Density-matrix bounds for cyanoacetylene (HCCCN) as C2–C1–H bends, (4e, 4o)

The model geometry is linear, with these bond lengths in Å: C1–C2 1.20; C2–C3 1.37; C3–N 1.15; C1–H 1.05. From there the angle C2–C1–H is set to θ = 90°, 105°, 120°, 135°, 150°, 165° and 180°, the two arms turning rigidly. At each point H is the Coulomb Hamiltonian of 4 electrons in the 4 natural orbitals of a ¹A′ CASSCF/def2-SVP solution, with 11 inner orbitals (11 a′) kept full. This finite model is defined by its integrals in double precision, and its lower bounds say nothing about the continuum.

Orbitals at 165° (Cs labels; main atomic weights):
1 (a″): π(C–C, C–N); C2 2p 33%, C3 2p 30%, C1 2p 19%
2 (a″): π(C1–C2, C3–N); C2/C3 2p 36%, N 2p 35%
3 (a″): π*(C1–C2, C3–N); C1 2p 32%, N 2p 31%, C3 2p 21%
4 (a″): π*(C–C, C–N); C2 2p 33%, C3 2p 30%, C1 2p 20%

E(θ) is H's lowest singlet eigenvalue, in millihartree (mEh) from −168.412 hartree. The correlation energy will mean its depth below the restricted Hartree–Fock solution of H that is reached from Φ, the closed-shell determinant of these orbitals with most weight in that state. How do the lower bounds hold up along this path, and do MP2 or coupled cluster fall below them?

Energy bounds are rounded outwards (lower ones down, upper ones up), and MP2, CCSD and CCSD(T) energies towards E. The bounds' gaps, and the percentages that follow, come from the printed numbers, and are rounded up where marked ≤.

⟨H⟩ is linear in the one- and two-electron density matrices (the moments), so its minimum under conditions that every state obeys is a lower bound, here certified in interval arithmetic. The minimizing moments are called the optimum. With annihilators a, occupations n = a†a and their total N, ⟨B†B⟩ ≥ 0 for any linear combination B of monomials aa (D), a†a† (Q) or a†a (G). For aaa (T1) or a†aa (T2), the three-electron terms cancel in ⟨B†B + BB†⟩ ≥ 0. The moments are spin-invariant, and obey the sum rules ⟨X(N − 4)⟩ = ⟨XS_z⟩ = 0 for X = 1 or a†a.

Full CI gives the trial state Ψ (¹A′), which is numerically exact, so the gaps below are the lower bounds' own slack.
θ | natural occupations | weight of Φ | correlation energy | E ≤
90° | 1.96 1.93 0.08 0.04 | 0.94 | 49.8 | 29.682
105° | 1.96 1.93 0.08 0.04 | 0.94 | 51.0 | 8.999
120° | 1.95 1.92 0.08 0.04 | 0.94 | 52.2 | −12.180
135° | 1.95 1.92 0.08 0.04 | 0.94 | 52.9 | −30.586
150° | 1.95 1.92 0.09 0.04 | 0.94 | 53.4 | −44.559
165° | 1.95 1.92 0.09 0.04 | 0.94 | 53.6 | −53.289
180° | 1.95 1.92 0.09 0.04 | 0.94 | 53.6 | −56.278

Lower bounds, with each gap as a share of the correlation energy:
θ | DQ | DQG | DQG+T1 | DQG+T1+T2
90° | 4.8 (50%) | 28.276 (2.8%) | 29.660 (0.044%) | 29.681 (≤ 0.0021%)
105° | −16.0 (49%) | 7.650 (2.6%) | 8.979 (0.039%) | 8.998 (≤ 0.0020%)
120° | −37.2 (48%) | −13.459 (2.5%) | −12.199 (0.036%) | −12.181 (≤ 0.0020%)
135° | −55.5 (47%) | −31.802 (2.3%) | −30.603 (0.032%) | −30.587 (≤ 0.0019%)
150° | −69.3 (46%) | −45.729 (2.2%) | −44.575 (0.030%) | −44.560 (≤ 0.0019%)
165° | −78.0 (46%) | −54.433 (2.1%) | −53.306 (0.032%) | −53.290 (≤ 0.0019%)
180° | −80.9 (46%) | −57.413 (2.1%) | −56.294 (0.030%) | −56.279 (≤ 0.0019%)
mean seconds | 0.04 | 0.06 | 0.08 | 0.2

Next is the DQG optimum, uncertified. An eigenvalue is the least value of a condition's mean square over B with coefficients of norm 1 (– if above −10⁻⁵).
θ | DQG gap | largest difference from Ψ's occupations | T1 eigenvalue | T2 eigenvalue | gap closed by T1
90° | 1.406 | 0.0031 | −0.0049 | −0.0083 | 98%
105° | 1.349 | 0.0033 | −0.0050 | −0.0084 | 99%
120° | 1.279 | 0.0035 | −0.0050 | −0.0084 | 99%
135° | 1.216 | 0.0035 | −0.0050 | −0.0083 | 99%
150° | 1.170 | 0.0036 | −0.0049 | −0.0082 | 99%
165° | 1.144 | 0.0035 | −0.0049 | −0.0081 | 99%
180° | 1.135 | 0.0036 | −0.0049 | −0.0081 | 99%

At 90°, where the DQG gap is largest in mEh, Ψ has the leading weights |2200⟩ 0.944, |2020⟩ 0.021, |1111⟩ 0.018 (digits are occupations of that point's natural orbitals, in order). The DQG optimum violates T1, for example on orbitals 1 [π(C–C, C–N)], 2 [π(C1–C2, C3–N)] and 4 [π*(C–C, C–N)]. Take B₁ = a₄↑a₂↑a₁↓ and B₂ = a₄↓a₂↑a₁↑ (braces are anticommutators).
rounded mean of | Ψ | DQG
{B₁†, B₁} = n₁↓n₂↑n₄↑ + (1−n₁↓)(1−n₂↑)(1−n₄↑) = 1 − n₁↓ − n₂↑ − n₄↑ + n₁↓n₂↑ + n₁↓n₄↑ + n₂↑n₄↑ | 0.0066 | 0.0014
{B₂†, B₂} = n₁↑n₂↑n₄↓ + (1−n₁↑)(1−n₂↑)(1−n₄↓) | 0.0009 | 0.0003
{B₁†, B₂} = [n₂↑ + (1−n₂↑)]a†₁↓a†₄↑a₄↓a₁↑ = a†₁↓a†₄↑a₄↓a₁↑ | 0.0023 | 0.0037
In the last column the cross term's size exceeds the Cauchy–Schwarz limit √(0.0014×0.0003) = 0.0006. For B = B₁ − B₂, ⟨B†B + BB†⟩ = 0.0014 + 0.0003 − 2×0.0037 = −0.0057, against 0.0029 in Ψ. Alone, this 2×2 block gives E ≥ 28.784, closing 36% of the gap.

At 165°, Ψ has the leading weights |2200⟩ 0.937, |1111⟩ 0.026, |2020⟩ 0.022. The DQG optimum violates T1, for example on orbitals 1 [π(C–C, C–N)], 2 [π(C1–C2, C3–N)] and 4 [π*(C–C, C–N)]. Take B₁ = a₄↑a₂↑a₁↓ and B₂ = a₄↓a₂↑a₁↑.
rounded mean of | Ψ | DQG
{B₁†, B₁} = n₁↓n₂↑n₄↑ + (1−n₁↓)(1−n₂↑)(1−n₄↑) = 1 − n₁↓ − n₂↑ − n₄↑ + n₁↓n₂↑ + n₁↓n₄↑ + n₂↑n₄↑ | 0.0092 | 0.0025
{B₂†, B₂} = n₁↑n₂↑n₄↓ + (1−n₁↑)(1−n₂↑)(1−n₄↓) | 0.0009 | 0.0001
{B₁†, B₂} = [n₂↑ + (1−n₂↑)]a†₁↓a†₄↑a₄↓a₁↑ = a†₁↓a†₄↑a₄↓a₁↑ | 0.0028 | 0.0045
In the last column the cross term's size exceeds the Cauchy–Schwarz limit √(0.0025×0.0001) = 0.0005. For B = B₁ − B₂, ⟨B†B + BB†⟩ = 0.0025 + 0.0001 − 2×0.0045 = −0.0064, against 0.0045 in Ψ. Alone, this 2×2 block gives E ≥ −53.932, closing 44% of the gap.

At 180°, Ψ has the leading weights |2200⟩ 0.937, |1111⟩ 0.026, |2020⟩ 0.022. The DQG optimum violates T1, for example on orbitals 1 [π(C–C, C–N)], 2 [π(C1–C2, C3–N)] and 4 [π*(C–C, C–N)]. Take B₁ = a₄↑a₂↑a₁↓ and B₂ = a₄↓a₂↑a₁↑.
rounded mean of | Ψ | DQG
{B₁†, B₁} = n₁↓n₂↑n₄↑ + (1−n₁↓)(1−n₂↑)(1−n₄↑) = 1 − n₁↓ − n₂↑ − n₄↑ + n₁↓n₂↑ + n₁↓n₄↑ + n₂↑n₄↑ | 0.0092 | 0.0026
{B₂†, B₂} = n₁↑n₂↑n₄↓ + (1−n₁↑)(1−n₂↑)(1−n₄↓) | 0.0009 | 0.0001
{B₁†, B₂} = [n₂↑ + (1−n₂↑)]a†₁↓a†₄↑a₄↓a₁↑ = a†₁↓a†₄↑a₄↓a₁↑ | 0.0028 | 0.0045
In the last column the cross term's size exceeds the Cauchy–Schwarz limit √(0.0026×0.0001) = 0.0005. For B = B₁ − B₂, ⟨B†B + BB†⟩ = 0.0026 + 0.0001 − 2×0.0045 = −0.0063, against 0.0045 in Ψ. Alone, this 2×2 block gives E ≥ −56.915, closing 44% of the gap.

MP2, CCSD (iterated from the CISD amplitudes) and CCSD(T) are floating-point values for the same H, on the restricted Hartree–Fock solution that Φ relaxes to.
θ | HOMO–LUMO gap (hartree) | MP2 | CCSD | CCSD(T)
90° | 0.61 | 50.8 | 29.799 | 29.721
105° | 0.60 | 30.8 | 9.117 | 9.038
120° | 0.60 | 10.3 | −12.063 | −12.144
135° | 0.59 | −7.7 | −30.470 | −30.550
150° | 0.59 | −21.4 | −44.444 | −44.524
165° | 0.59 | −30.0 | −53.176 | −53.255
180° | 0.59 | −33.0 | −56.164 | −56.244
All the values shown lie above the upper bounds, and so above E.

One point's lower bound and another's upper bound enclose E(90°) − E(180°), which the trial energies put at 85.96.
conditions | at least | at most | width over that
DQG | 28.276 − (−56.278) = 84.554 | 29.682 − (−57.413) = 87.095 | 3.0%
DQG+T1 | 29.660 − (−56.278) = 85.938 | 29.682 − (−56.294) = 85.976 | 0.044%
DQG+T1+T2 | 29.681 − (−56.278) = 85.959 | 29.682 − (−56.279) = 85.961 | 0.0023%
DQG proves that 180° is the lowest of these points in this orbital space, whereas DQ cannot rule out 150° or 165°.